Squares of differential operators for a position-dependent mass

On the line, with p = −i d/dx, let H = (1/2)px²p + p² + 4x². Enclose E₀, the infimum of ⟨H⟩.

H is real, so take ψ real. Products are reduced by parts: ∫fψψ′ = −½∫f′ψ².

The squares
  (1/2)‖xψ′‖² = ⟨(1/2)px²p⟩
  ‖ψ′ + 2xψ‖² = ⟨p² + 4x² − 2⟩
add up to ⟨H − 2⟩, so E₀ ≥ 2.

Mixing xψ′ into the squares does better:
  (1/2)‖xψ′ + (1/2)ψ‖² = ⟨(1/2)px²p − 1/8⟩
  ‖ψ′ + 2xψ‖² = ⟨p² + 4x² − 2⟩
These add up to ⟨H − 17/8⟩, so E₀ ≥ 17/8 = 2.125.

The state e^(−x²) has ⟨px²p⟩ = 3/4, ⟨p²⟩ = 1 and ⟨x²⟩ = 1/4, so E₀ ≤ 3/8 + 1 + 1 = 19/8 = 2.375.

So 2.125 ≤ E₀ ≤ 2.375, a gap of 12% of the height above the least value of H's Weyl symbol (2.11). Numerically (uncertified) E₀ ≈ 2.3567. On the same scale the lower bounds 2.000 and 2.125 miss it by 17% and 11%, and the upper by 0.87%.